Density-matrix bounds for HNSi⁺ as Si–N–H bends, (5e, 5o)

The model geometry is linear, with these bond lengths in Å: Si–N 1.66; N–H 1.03. From there the angle Si–N–H is set to θ = 90°, 105°, 120°, 135°, 150°, 165° and 180°. At each point H is the Coulomb Hamiltonian of 5 electrons in the 5 natural orbitals of a ²A″ CASSCF/cc-pVDZ solution, with 8 inner orbitals (7 a′, 1 a″) kept full. This finite model is defined by its integrals in double precision, and its lower bounds say nothing about the continuum.

Orbitals at 165° (Cs labels; main atomic weights):
1 (a′): in-plane π(Si–N); N 2p 78%, Si 3p 18%
2 (a′): on Si; Si 3s 80%, Si 3p 17%
3 (a″): N 2pπ
4 (a″): Si 3pπ
5 (a′): in-plane π*(Si–N); Si 3p 65%, N 2p 19%, non-valence 15%

E(θ) is H's lowest doublet eigenvalue, in millihartree (mEh) from −343.620 hartree. The correlation energy will mean its depth below Φ, the high-spin determinant of these orbitals with most weight in that state. How do the lower bounds hold up along this path, and what do they prove about its shape?

Energy bounds are rounded outwards (lower ones down, upper ones up). The gaps and percentages that follow come from the printed numbers.

⟨H⟩ is linear in the one- and two-electron density matrices (the moments), so its minimum under conditions that every state obeys is a lower bound, here certified in interval arithmetic. The minimizing moments are called the optimum. With annihilators a, occupations n = a†a and their total N, ⟨B†B⟩ ≥ 0 for any linear combination B of monomials aa (D), a†a† (Q) or a†a (G). For aaa (T1) or a†aa (T2), the three-electron terms cancel in ⟨B†B + BB†⟩ ≥ 0. With S_z = S = 1/2, the sum rules are ⟨X(N↑ − 3)⟩ = ⟨X(N↓ − 2)⟩ = ⟨XS₊⟩ = 0 for X = 1 or a†a.

Full CI gives the trial state Ψ (²A″), which is numerically exact, so the gaps below are the lower bounds' own slack.
θ | natural occupations | weight of Φ | correlation energy | E ≤
90° | 1.98 1.94 1.00 0.06 0.02 | 0.96 | 37.2 | −5.243
105° | 1.98 1.93 1.00 0.06 0.02 | 0.96 | 37.8 | −19.406
120° | 1.97 1.93 1.00 0.06 0.03 | 0.95 | 40.8 | −30.021
135° | 1.96 1.94 1.00 0.06 0.04 | 0.95 | 42.7 | −37.373
150° | 1.96 1.94 1.00 0.06 0.05 | 0.94 | 43.8 | −41.969
165° | 1.95 1.94 1.00 0.06 0.05 | 0.94 | 44.3 | −44.370
180° | 1.95 1.94 1.00 0.06 0.05 | 0.94 | 44.3 | −45.055

Lower bounds, with each gap as a share of the correlation energy:
θ | DQ | DQG | DQG+T1 | DQG+T1+T2
90° | −119.7 (308%) | −8.04 (7.5%) | −5.489 (0.66%) | −5.246 (0.0081%)
105° | −150.0 (345%) | −22.57 (8.4%) | −19.696 (0.77%) | −19.409 (0.0079%)
120° | −199.3 (415%) | −34.76 (12%) | −30.680 (1.6%) | −30.028 (0.017%)
135° | −216.2 (419%) | −42.63 (12%) | −38.107 (1.7%) | −37.379 (0.014%)
150° | −228.4 (426%) | −47.48 (13%) | −42.726 (1.7%) | −41.975 (0.014%)
165° | −237.1 (435%) | −50.08 (13%) | −45.138 (1.7%) | −44.374 (0.0090%)
180° | −243.7 (448%) | −51.22 (14%) | −45.909 (1.9%) | −45.060 (0.011%)
mean seconds | 0.04 | 0.08 | 0.1 | 0.7

Next is the DQG optimum, uncertified. An eigenvalue is the least value of a condition's mean square over B with coefficients of norm 1 (– if above −10⁻⁵).
θ | DQG gap | largest difference from Ψ's occupations | T1 eigenvalue | T2 eigenvalue | gap closed by T1
90° | 2.797 | 0.011 | −0.0037 | −0.0061 | 91%
105° | 3.164 | 0.012 | −0.0046 | −0.0072 | 91%
120° | 4.739 | 0.065 | −0.011 | −0.016 | 86%
135° | 5.257 | 0.072 | −0.014 | −0.020 | 86%
150° | 5.511 | 0.065 | −0.015 | −0.022 | 86%
165° | 5.71 | 0.065 | −0.016 | −0.024 | 87%
180° | 6.165 | 0.085 | −0.017 | −0.026 | 86%

At 90°, Ψ has the leading weights |22100⟩ 0.958, |20120⟩ 0.026, |02102⟩ 0.0049 (digits are occupations of that point's natural orbitals, in order). The DQG optimum violates T1, for example on orbitals 1 [σ(Si–N)], 2 [on Si], 3 [π(Si–N)], 4 [π*(Si–N)] and 5 [σ*(Si–N)]. Take B₁ = a₃↑a₂↓a₁↓, B₂ = a₅↓a₄↑a₂↓ and B₃ = a₅↓a₄↑a₁↓ (braces are anticommutators).
rounded mean of | Ψ | DQG
{B₁†, B₁} = n₁↓n₂↓n₃↑ + (1−n₁↓)(1−n₂↓)(1−n₃↑) = 1 − n₁↓ − n₂↓ − n₃↑ + n₁↓n₂↓ + n₁↓n₃↑ + n₂↓n₃↑ | 0.9586 | 0.9549
{B₂†, B₂} = n₂↓n₄↑n₅↓ + (1−n₂↓)(1−n₄↑)(1−n₅↓) | 0.0017 | 0.0043
{B₃†, B₃} = n₁↓n₄↑n₅↓ + (1−n₁↓)(1−n₄↑)(1−n₅↓) | 0.0010 | 0.0006
{B₁†, B₂} = −[n₂↓ + (1−n₂↓)]a†₁↓a†₃↑a₅↓a₄↑ = −a†₁↓a†₃↑a₅↓a₄↑ | −0.0343 | −0.0436
{B₁†, B₃} = [n₁↓ + (1−n₁↓)]a†₂↓a†₃↑a₅↓a₄↑ = a†₂↓a†₃↑a₅↓a₄↑ | −0.0212 | −0.0246
{B₂†, B₃} = [n₄↑n₅↓ − (1−n₄↑)(1−n₅↓)]a†₂↓a₁↓ = −(1 − n₄↑ − n₅↓)a†₂↓a₁↓ | 0.0006 | −0.0026
For B = B₁ + 8B₂ + 11B₃, the last column gives ⟨B†B + BB†⟩ = 0.9549 + 64×0.0043 + 121×0.0006 − 16×0.0436 − 22×0.0246 − 176×0.0026 = −0.3937, against 0.2788 in Ψ. Alone, this 3×3 block, the better of two tried, gives E ≥ −7.96, closing 2.9% of the gap.

At 165°, Ψ has the leading weights |22100⟩ 0.942, |20120⟩ 0.027, |02102⟩ 0.019. The DQG optimum violates T1, for example on orbitals 1 [in-plane π(Si–N)], 3 [N 2pπ] and 5 [in-plane π*(Si–N)]. Take B₁ = a₅↓a₅↑a₃↓ and B₂ = a₃↓a₁↓a₁↑.
rounded mean of | Ψ | DQG
{B₁†, B₁} = n₃↓n₅↑n₅↓ + (1−n₃↓)(1−n₅↑)(1−n₅↓) = 1 − n₃↓ − n₅↑ − n₅↓ + n₃↓n₅↑ + n₃↓n₅↓ + n₅↑n₅↓ | 0.968 | 0.929
{B₂†, B₂} = n₁↑n₁↓n₃↓ + (1−n₁↑)(1−n₁↓)(1−n₃↓) | 0.023 | 0.010
{B₁†, B₂} = [n₃↓ + (1−n₃↓)]a†₅↑a†₅↓a₁↓a₁↑ = a†₅↑a†₅↓a₁↓a₁↑ | −0.137 | −0.142
In the last column the cross term's size exceeds the Cauchy–Schwarz limit √(0.929×0.010) = 0.096. For B = B₁ + 5B₂, ⟨B†B + BB†⟩ = 0.929 + 25×0.010 − 10×0.142 = −0.241, against 0.173 in Ψ. Alone, this 2×2 block gives E ≥ −49.84, closing 4.2% of the gap.

That optimum also violates T2, for example on orbitals 1 [in-plane π(Si–N)], 2 [on Si] and 4 [Si 3pπ]. For B = a†₁↑a₄↑a₂↓, {B†, B} = (1−n₁↑)n₂↓n₄↑ + n₁↑(1−n₂↓)(1−n₄↑) = n₁↑ − n₁↑n₂↓ − n₁↑n₄↑ + n₂↓n₄↑ has the mean 0.003 in Ψ, but −0.006 in that optimum. Alone, this inequality gives E ≥ −49.94, closing 2.5% of the gap.

At 180°, where the DQG gap is largest in mEh, Ψ has the leading weights |22100⟩ 0.941, |20120⟩ 0.027, |02102⟩ 0.019. The DQG optimum violates T1, for example on orbitals 1 [π(Si–N)], 3 [N 2pπ] and 5 [π*(Si–N)]. Take B₁ = a₅↓a₅↑a₃↓ and B₂ = a₃↓a₁↓a₁↑.
rounded mean of | Ψ | DQG
{B₁†, B₁} = n₃↓n₅↑n₅↓ + (1−n₃↓)(1−n₅↑)(1−n₅↓) = 1 − n₃↓ − n₅↑ − n₅↓ + n₃↓n₅↑ + n₃↓n₅↓ + n₅↑n₅↓ | 0.968 | 0.911
{B₂†, B₂} = n₁↑n₁↓n₃↓ + (1−n₁↑)(1−n₁↓)(1−n₃↓) | 0.024 | 0.010
{B₁†, B₂} = [n₃↓ + (1−n₃↓)]a†₅↑a†₅↓a₁↓a₁↑ = a†₅↑a†₅↓a₁↓a₁↑ | −0.138 | −0.144
In the last column the cross term's size exceeds the Cauchy–Schwarz limit √(0.911×0.010) = 0.095. For B = B₁ + 5B₂, ⟨B†B + BB†⟩ = 0.911 + 25×0.010 − 10×0.144 = −0.279, against 0.188 in Ψ. Alone, this 2×2 block gives E ≥ −50.94, closing 4.5% of the gap.

That optimum also violates T2, for example on orbitals 1 [π(Si–N)], 2 [on Si] and 4 [Si 3pπ]. For B = a†₁↓a₄↑a₂↓, {B†, B} = (1−n₁↓)n₂↓n₄↑ + n₁↓(1−n₂↓)(1−n₄↑) = n₁↓ − n₁↓n₂↓ − n₁↓n₄↑ + n₂↓n₄↑ has the mean 0.005 in Ψ, but −0.007 in that optimum. Alone, this inequality gives E ≥ −51.11, closing 1.8% of the gap.

One point's lower bound and another's upper bound enclose E(90°) − E(180°), which the trial energies put at 39.812.
conditions | at least | at most | width over that
DQG | −8.04 − (−45.055) = 37.015 | −5.243 − (−51.22) = 45.977 | 23%
DQG+T1 | −5.489 − (−45.055) = 39.566 | −5.243 − (−45.909) = 40.666 | 2.8%
DQG+T1+T2 | −5.246 − (−45.055) = 39.809 | −5.243 − (−45.060) = 39.817 | 0.020%
DQG+T1+T2 proves that 180° is the lowest of these points in this orbital space, whereas DQG+T1 cannot rule out 165°.